Stability against breakup of charges (+3, −1, −1, −1, −1) of masses (1, 1, 1, 1, 1)

Five point charges move in continuous three-dimensional space, with H = Σ pᵢ²/2mᵢ + Σᵢ<ⱼ qᵢqⱼ/rᵢⱼ and ħ = 1. Particles 1 to 5 have charges +3, −1, −1, −1, −1 and masses 1, 1, 1, 1, 1. E is the bottom of the spectrum, at zero total momentum. No exclusion principle is imposed, as if identical particles were bosons or all had different internal states. Labels such as 12 name groups of particles. Is there a bound state, and by how much?

All bounds are rounded outwards (lower ones down, upper ones up), with T and the required −V rounded up. Percentages come from the printed numbers and, except the first trial function's, are rounded down.

By the HVZ theorem the continuum starts at the lowest breakup into two fragments. A trial energy proves binding only against lower bounds on those. A fragment with no attraction counts as 0, and a pair with attraction −g/r and ν = 1/mᵢ + 1/mⱼ has −g²/(2ν). Triples are bounded below by a verified local energy (Barta) or by their pairs, and quadruples by a splitting into triples. Upper bounds come from Gaussians or from their own breakups. Rounded outwards:
12, 13, 14, 15: g = 3, ν = 2, energy −2.25
123, 124, 125, 134, 135, 145: [−3.7408, −3.7350], at least 66% below its pair 12
1234, 1235, 1245, 1345: [−4.5891, −4.4858]

The breakups, up to symmetry, are:
fragments | their charges | energy
1234 + 5 | 0, −1 | [−4.5891, −4.4858]
123 + 45 | +1, −2 | [−3.7408, −3.7350]
234 + 15 | −3, +2 | −2.25
2345 + 1 | −4, +3 | 0
The lowest is 1234 + 5.

A first trial function is exp(−Σ aᵢⱼrᵢⱼ²), with a₁₂ = a₁₃ = a₁₄ = a₁₅ = 0.27 and the rest zero. Its kinetic energy is (3/2)Σaν ≈ (3/2)(4 × 0.27 × 2) ≈ 3.24. Each ⟨1/r⟩ is √(8/(πΩ)), where Ω is the pair's resistance in a network of conductances aᵢⱼ: Ω₁₂ = Ω₁₃ = Ω₁₄ = Ω₁₅ = 3.704, Ω₂₃ = Ω₂₄ = Ω₂₅ = Ω₃₄ = Ω₃₅ = Ω₄₅ = 7.407. The potential energy is −12 × 0.8292 + 6 × 0.5863 ≈ −6.43. The total, about −3.19, is 30% short of −4.5891.

Sums of such Gaussians, symmetrized and with every aᵢⱼ locally optimized as a random search adds terms, under a growing cap on their widths, give in ball arithmetic the upper bounds U. Margins are relative, and rounded down.
Gaussians | U | margin below −4.5891 | below −4.4858 (no proof) | seconds
1 | −4.23 | −7.83% | −5.71% | 0.03
4 | −4.61 | 0.455% | 2.76% | 0.2
12 | −4.65 | 1.32% | 3.66% | 1.2
35 | −4.6565 | 1.46% | 3.80% | 4.3
100 | −4.6570 | 1.47% | 3.81% | 18
300 | −4.6571 | 1.48% | 3.81% | 130

U first passes −4.5891 with four Gaussians. The system is bound, by at least 0.0680. A separate splitting of H into triples gives E ≥ −5.039, so the binding energy is at most 0.554.

In the last trial state (⟨1/r⟩ is rounded so as to raise the energy, and ⟨r⟩ is uncertified):
pairs | qᵢqⱼ | ⟨1/r⟩ | ⟨r⟩ | ⟨r⟩ of the pair alone
12, 13, 14, 15 | −3 | 1.0949 | 1.55 | 1.00
23, 24, 25, 34, 35, 45 | +1 | 0.63743 | 2.22 | –
Its potential energy is thus V ≤ −9.3142, and its kinetic energy is found to be T ≤ 2.0643/m₁ + 0.64823/m₂ + 0.64823/m₃ + 0.64823/m₄ + 0.64823/m₅. For other masses the same state, best dilated, gives E ≤ −V²/(4T). That proves binding if it's below each breakup whose fragments don't have opposite charges, since a 1/r tail binds any that do. For a fragment of three or more, lighter particles keep the lower bound, and ones f times as heavy at worst multiply it by f. For example:
change | T | E ≤ | those breakups ≥ | verdict
m₁ × 0.97 | 4.7211 | −4.593 | −4.590 (1234 + 5) | bound
m₁ × 1.03 | 4.5971 | −4.717 | −4.727 (1234 + 5) | undecided
m₂ × 0.97 | 4.6773 | −4.636 | −4.590 (1234 + 5) | bound
m₂ × 1.03 | 4.6384 | −4.675 | −4.727 (1234 + 5) | undecided
m₂, m₃, m₄ and m₅ × 0.97 | 4.7375 | −4.578 | −4.590 (1234 + 5) | undecided
m₂, m₃, m₄ and m₅ × 1.03 | 4.5817 | −4.733 | −4.727 (1234 + 5) | bound
At the original masses it's enough that −V ≥ 9.2462 > √(4 × 4.6573 × 4.5891). The repulsions add up to at most 3.825 and can only raise thresholds, so they could all be 1.7% stronger.